Five particles on a line with contact forces, of masses 1, 1, 1, 1 and 1

In the 1D continuum (ħ = 1), five particles with masses 1, 1, 1, 1 and 1 have
H = p₁²/2 + p₂²/2 + p₃²/2 + p₄²/2 + p₅²/2 − 2δ(x₁₂) − 2δ(x₁₃) − 3δ(x₁₅) − 2δ(x₂₃) − 3δ(x₂₅) − 3δ(x₃₅) − 4δ(x₄₅).
E is the bottom of the spectrum at zero total momentum, with no exchange symmetry imposed. Here xᵢⱼ = xᵢ − xⱼ.

Final and intermediate bounds are rounded outwards (lower ones down, upper ones up). Percentage gaps come from the printed bounds.

1. Pairs. If the momentum k is conjugate to a separation x, the lowest level of ak² − gδ(x) is −g²/(4a). A sum of such terms is at least the sum of their minima, and repulsions can be dropped. If each particle splits its kinetic energy equally among its attractive pairs, they get a = 1/3, 1/3, 7/24, 1/3, 7/24, 7/24, 5/8, and E ≥ −(3·4/(1/3) + 3·9/(7/24) + 16/(5/8))/4 = −1349/35 ≥ −38.55.

2. Local energy. The kinks of ψ = exp(−(1/2)(2|x₁₂| + 2|x₁₃| + 3|x₁₅| + 2|x₂₃| + 3|x₂₅| + 3|x₃₅| + 4|x₄₅|)) cancel every δ. With the particles in a given order, ψ decays along each gap at a rate that sums the coefficients across it. Let Q = Σ (change of rate at a particle)²/(its mass). With rates in units of 1/2, Hψ/ψ = −(1/8)Q. Up to symmetry the orders are
12345: rates 7, 10, 9, 13; Q = 7² + 3² + 1² + 4² + 13² = 244
12354: rates 7, 10, 9, 4; Q = 7² + 3² + 1² + 5² + 4² = 100
12435: rates 7, 10, 14, 13; Q = 7² + 3² + 4² + 1² + 13² = 244
12453: rates 7, 10, 14, 7; Q = 7² + 3² + 4² + 7² + 7² = 172
12534: rates 7, 10, 11, 4; Q = 7² + 3² + 1² + 7² + 4² = 124
12543: rates 7, 10, 11, 7; Q = 7² + 3² + 1² + 4² + 7² = 124
14235: rates 7, 11, 14, 13; Q = 7² + 4² + 3² + 1² + 13² = 244
14253: rates 7, 11, 14, 7; Q = 7² + 4² + 3² + 7² + 7² = 172
15234: rates 7, 14, 11, 4; Q = 7² + 7² + 3² + 7² + 4² = 172
41235: rates 4, 11, 14, 13; Q = 4² + 7² + 3² + 1² + 13² = 244
By Barta's inequality a worst order, 12345, gives E ≥ −(1/8)·244 = −30.5.

3. The same ψ as a trial state. An order's weight is its relative multiplicity (1 unless marked) over the product of its rates:
Σ weights = 1/8190 + 1/2520 + 1/12740 + 1/6860 + 1/3080 + 1/5390 + 1/14014 + 1/7546 + 1/4312 + 1/8008 = 4/2205 ≤ 0.0018141,
Σ weights·Q = 244/8190 + 100/2520 + 244/12740 + 172/6860 + 124/3080 + 124/5390 + 244/14014 + 172/7546 + 172/4312 + 244/8008 = 634/2205 ≥ 0.28752,
so E ≤ −(1/8)·0.28752/0.0018141 ≤ −19.81.

Result: −30.5 ≤ E ≤ −19.81. Relative to the trial state's total binding, 19.81, the gaps are 94.6% (equal shares) and 54.0% (local energy). Orders equivalent to 12345 hold 6.7% of ψ², and those equivalent to 12354, with the largest weight, hold 21.9%.

The same argument bounds each pair of fragments. Their largest Q add up to one of these values, each shown for one split:
2345 and 1: 5² + 1² + 4² + 10² = 142
1235 and 4: 7² + 3² + 1² + 9² = 140
1234 and 5: 4² + 4² = 32
345 and 12: 3² + 4² + 7² + 2² + 2² = 82
235 and 14: 5² + 1² + 6² = 62
234 and 15: 2² + 2² + 3² + 3² = 26
123 and 45: 4² + 4² + 4² + 4² = 64
So the break-up threshold is at least −(1/8)·142 = −17.75, and the cluster is bound by at least 2.06.

Second case. Five particles with masses 1, 1, 1, 1 and 1 have
H = p₁²/2 + p₂²/2 + p₃²/2 + p₄²/2 + p₅²/2 − 6δ(x₁₂) − 6δ(x₁₃) − δ(x₁₄) − 6δ(x₂₃) − δ(x₂₄) − δ(x₃₄) − 2δ(x₄₅).

1. Pairs. If each particle splits its kinetic energy equally among its attractive pairs, they get a = 1/3, 1/3, 7/24, 1/3, 7/24, 7/24, 5/8, and E ≥ −(3·36/(1/3) + 3/(7/24) + 4/(5/8))/4 = −2981/35 ≥ −85.18.

2. Local energy. The kinks of ψ = exp(−(1/2)(6|x₁₂| + 6|x₁₃| + |x₁₄| + 6|x₂₃| + |x₂₄| + |x₃₄| + 2|x₄₅|)) cancel every δ. With rates in units of 1/2, Hψ/ψ = −(1/8)Q. Up to symmetry the orders are
12345: rates 13, 14, 3, 2; Q = 13² + 1² + 11² + 1² + 2² = 296
12354: rates 13, 14, 3, 5; Q = 13² + 1² + 11² + 2² + 5² = 320
12435: rates 13, 14, 15, 2; Q = 13² + 1² + 1² + 13² + 2² = 344
12453: rates 13, 14, 15, 13; Q = 13² + 1² + 1² + 2² + 13² = 344
12534: rates 13, 14, 16, 5; Q = 13² + 1² + 2² + 11² + 5² = 320
12543: rates 13, 14, 16, 13; Q = 13² + 1² + 2² + 3² + 13² = 352
14235: rates 13, 16, 15, 2; Q = 13² + 3² + 1² + 13² + 2² = 352
14253: rates 13, 16, 15, 13; Q = 13² + 3² + 1² + 2² + 13² = 352
15234: rates 13, 15, 16, 5; Q = 13² + 2² + 1² + 11² + 5² = 320
41235: rates 5, 16, 15, 2; Q = 5² + 11² + 1² + 13² + 2² = 320
By Barta's inequality a worst order, 12543, gives E ≥ −(1/8)·352 = −44.

3. The same ψ as a trial state.
Σ weights = 1/1092 + 1/2730 + 1/5460 + 1/35490 + 1/14560 + 1/37856 + 1/6240 + 1/40560 + 1/15600 + 1/2400 = 8/3549 ≤ 0.0022542,
Σ weights·Q = 296/1092 + 320/2730 + 344/5460 + 344/35490 + 320/14560 + 352/37856 + 352/6240 + 352/40560 + 320/15600 + 320/2400 = 2524/3549 ≥ 0.71118,
so E ≤ −(1/8)·0.71118/0.0022542 ≤ −39.43.

Result: −44 ≤ E ≤ −39.43. Relative to the trial state's total binding, 39.43, the gaps are 116% (equal shares) and 11.6% (local energy). Orders equivalent to 12543 hold 1.2% of ψ², and those equivalent to 12345, with the largest weight, hold 40.6%.

The same argument bounds each pair of fragments. Their largest Q add up to one of these values, each shown for one split:
2345 and 1: 7² + 2² + 7² + 2² = 106
1235 and 4: 12² + 12² = 288
1234 and 5: 13² + 1² + 1² + 13² = 340
345 and 12: 1² + 2² + 3² + 6² + 6² = 86
235 and 14: 6² + 6² + 1² + 1² = 74
234 and 15: 7² + 7² = 98
123 and 45: 12² + 12² + 2² + 2² = 296
So the break-up threshold is at least −(1/8)·340 = −42.5, which is too low for −39.43 to prove binding.

Third case. Five particles with masses 1, 1, 1, 1 and 1 have
H = p₁²/2 + p₂²/2 + p₃²/2 + p₄²/2 + p₅²/2 − 2δ(x₁₂) − 2δ(x₁₃) − 6δ(x₁₄) − 4δ(x₁₅) − 2δ(x₂₃) − 6δ(x₂₄) − 4δ(x₂₅) − 6δ(x₃₄) − 4δ(x₃₅) − 3δ(x₄₅).

1. Pairs. If each particle splits its kinetic energy equally among its pairs, they get a = 1/4, 1/4, 1/4, 1/4, 1/4, 1/4, 1/4, 1/4, 1/4, 1/4, and E ≥ −(3·4/(1/4) + 3·36/(1/4) + 3·16/(1/4) + 9/(1/4))/4 = −177.

2. Local energy. The kinks of ψ = exp(−(1/2)(2|x₁₂| + 2|x₁₃| + 6|x₁₄| + 4|x₁₅| + 2|x₂₃| + 6|x₂₄| + 4|x₂₅| + 6|x₃₄| + 4|x₃₅| + 3|x₄₅|)) cancel every δ. With rates in units of 1/2, Hψ/ψ = −(1/8)Q. Up to symmetry the orders are
12345: rates 14, 24, 30, 15; Q = 14² + 10² + 6² + 15² + 15² = 782
12354: rates 14, 24, 30, 21; Q = 14² + 10² + 6² + 9² + 21² = 854
12435: rates 14, 24, 21, 15; Q = 14² + 10² + 3² + 6² + 15² = 566
12453: rates 14, 24, 21, 14; Q = 14² + 10² + 3² + 7² + 14² = 550
12534: rates 14, 24, 23, 21; Q = 14² + 10² + 1² + 2² + 21² = 742
12543: rates 14, 24, 23, 14; Q = 14² + 10² + 1² + 9² + 14² = 574
14235: rates 14, 23, 21, 15; Q = 14² + 9² + 2² + 6² + 15² = 542
14253: rates 14, 23, 21, 14; Q = 14² + 9² + 2² + 7² + 14² = 526
15234: rates 14, 21, 23, 21; Q = 14² + 7² + 2² + 2² + 21² = 694
41235: rates 21, 23, 21, 15; Q = 21² + 2² + 2² + 6² + 15² = 710
By Barta's inequality the worst order, 12354, gives E ≥ −(1/8)·854 = −106.75.

3. The same ψ as a trial state.
Σ weights = 1/151200 + 1/211680 + 1/105840 + 1/98784 + 1/162288 + 1/108192 + 1/101430 + 1/94668 + 1/142002 + 1/152145 ≤ 0.000080351,
Σ weights·Q = 782/151200 + 854/211680 + 566/105840 + 550/98784 + 742/162288 + 574/108192 + 542/101430 + 526/94668 + 694/142002 + 710/152145 ≥ 0.050452,
so E ≤ −(1/8)·0.050452/0.000080351 ≤ −78.48.

Result: −106.75 ≤ E ≤ −78.48. Relative to the trial state's total binding, 78.48, the gaps are 126% (equal shares) and 36.0% (local energy). Orders equivalent to 12354 hold 5.9% of ψ², and those equivalent to 14253, with the largest weight, hold 13.1%.

The same argument bounds each pair of fragments. Their largest Q add up to one of these values, each shown for one split:
2345 and 1: 12² + 8² + 5² + 15² = 458
1235 and 4: 8² + 4² + 12² = 224
1234 and 5: 10² + 6² + 2² + 18² = 464
345 and 12: 10² + 1² + 9² + 2² + 2² = 190
235 and 14: 6² + 2² + 8² + 6² + 6² = 176
234 and 15: 8² + 4² + 12² + 4² + 4² = 256
123 and 45: 4² + 4² + 3² + 3² = 50
So the break-up threshold is at least −(1/8)·464 = −58, and the cluster is bound by at least 20.48.